Stability against breakup of a negative biexciton with hole mass 1 and electron masses 10, 1.5 and 1

Five point charges move in continuous three-dimensional space, with H = Σ pᵢ²/2mᵢ + Σᵢ<ⱼ qᵢqⱼ/rᵢⱼ and ħ = 1. Particles 1 to 5 have charges −1, −1, +1, +1, −1 and masses 10, 1.5, 1, 1, 1. E is the bottom of the spectrum, at zero total momentum, with identical particles symmetric in space. Labels such as 13 name groups of particles. Is there a bound state, and by how much?

All bounds are rounded outwards (lower ones down, upper ones up). Percentages come from the printed numbers and, except the first trial function's, are rounded down.

By the HVZ theorem the continuum starts at the lowest breakup into two fragments. A trial energy proves binding only against lower bounds on those. A fragment with no attraction counts as 0, and a pair with attraction −g/r and ν = 1/mᵢ + 1/mⱼ has −g²/(2ν). Triples are bounded below by a verified local energy (Barta) or by their pairs, and quadruples by a splitting into triples. Upper bounds come from Gaussians or from their own breakups. Rounded outwards:
13, 14: g = 1, ν = 1.1, energy [−0.45455, −0.45454]
23, 24: g = 1, ν = 5/3, energy −0.3
35, 45: g = 1, ν = 2, energy −0.25
123, 124: [−0.45537, −0.45454], not shown to be below its pair 13
134: [−0.47997, −0.47748], at least 5.0% below its pair 13
135, 145: [−0.45526, −0.45454], not shown to be below its pair 13
234: [−0.31559, −0.31367], at least 4.5% below its pair 23
235, 245: [−0.30165, −0.30022], at least 0.073% below its pair 23
345: [−0.26380, −0.26200], at least 4.8% below its pair 35
1234: [−0.91126, −0.79055]
1235, 1245: [−0.51424, −0.45454]
1345: [−0.84149, −0.73597]
2345: [−0.63770, −0.56791]

The breakups, up to symmetry, are:
fragments | their charges | energy
1234 + 5 | 0, −1 | [−0.91126, −0.79055]
235 + 14 | −1, 0 | [−0.75620, −0.75476]
135 + 24 | −1, 0 | [−0.75526, −0.75454]
1345 + 2 | 0, −1 | [−0.84149, −0.73597]
123 + 45 | −1, 0 | [−0.70537, −0.70454]
2345 + 1 | 0, −1 | [−0.63770, −0.56791]
134 + 25 | +1, −2 | [−0.47997, −0.47748]
1235 + 4 | −2, +1 | [−0.51424, −0.45454]
234 + 15 | +1, −2 | [−0.31559, −0.31367]
345 + 12 | +1, −2 | [−0.26380, −0.26200]
125 + 34 | −3, +2 | 0
The threshold is in [−0.91126, −0.79055].

A first trial function is exp(−Σ aᵢⱼrᵢⱼ²), with a₁₃ = a₁₄ = 0.10, a₂₃ = a₂₄ = 0.041, a₃₅ = a₄₅ = 4.8×10⁻⁴ and the rest zero. Its kinetic energy is (3/2)Σaν ≈ (3/2)(2 × 0.10 × 1.1 + 2 × 0.041 × 5/3 + 2 × 4.8×10⁻⁴ × 2) ≈ 0.538. Each ⟨1/r⟩ is √(8/(πΩ)), where Ω is the pair's resistance in a network of conductances aᵢⱼ: Ω₁₂ = 17.20, Ω₁₃ = Ω₁₄ = 8.534, Ω₁₅ = 1047, Ω₂₃ = Ω₂₄ = 15.73, Ω₂₅ = 1054, Ω₃₄ = 14.14, Ω₃₅ = Ω₄₅ = 1045. The potential energy is 0.3848 − 2 × 0.5463 + 0.04932 − 2 × 0.4024 + 0.04915 + 0.4244 − 2 × 0.04936 ≈ −1.088. The total, about −0.550, is 40% short of −0.91126.

Sums of such Gaussians, symmetrized and with every aᵢⱼ locally optimized as a random search adds terms, under a growing cap on their widths, give in ball arithmetic the upper bounds U. Margins are relative, and rounded down.
Gaussians | U | margin below −0.91126 | below −0.79055 (no proof) | seconds
1 | −0.644 | −29.4% | −18.6% | 0.06
4 | −0.749 | −17.9% | −5.26% | 0.3
12 | −0.782 | −14.2% | −1.09% | 0.9
35 | −0.78951 | −13.4% | −0.132% | 1.9
100 | −0.79118 | −13.2% | 0.0796% | 4.9
300 | −0.79564 | −12.7% | 0.643% | 26

The best U is 0.0051 below the fragments' own upper bound, but two upper bounds prove nothing. Binding stays unproved until 1234 + 5 and 1345 + 2 can be shown to lie above −0.79564. A separate splitting of H into triples gives E ≥ −1.1965, so the binding energy is at most 0.406.

In the last trial state (⟨1/r⟩ is rounded so as to raise the energy, and ⟨r⟩ is uncertified):
pairs | qᵢqⱼ | ⟨1/r⟩ | ⟨r⟩ | ⟨r⟩ of the pair alone
12 | +1 | 0.34050 | 3.73 | –
13, 14 | −1 | 0.66302 | 2.49 | 1.65
15 | +1 | 0.19039 | 7.87 | –
23, 24 | −1 | 0.44025 | 3.46 | 2.50
25 | +1 | 0.15904 | 8.70 | –
34 | +1 | 0.35472 | 3.70 | –
35, 45 | −1 | 0.21468 | 7.90 | 3.00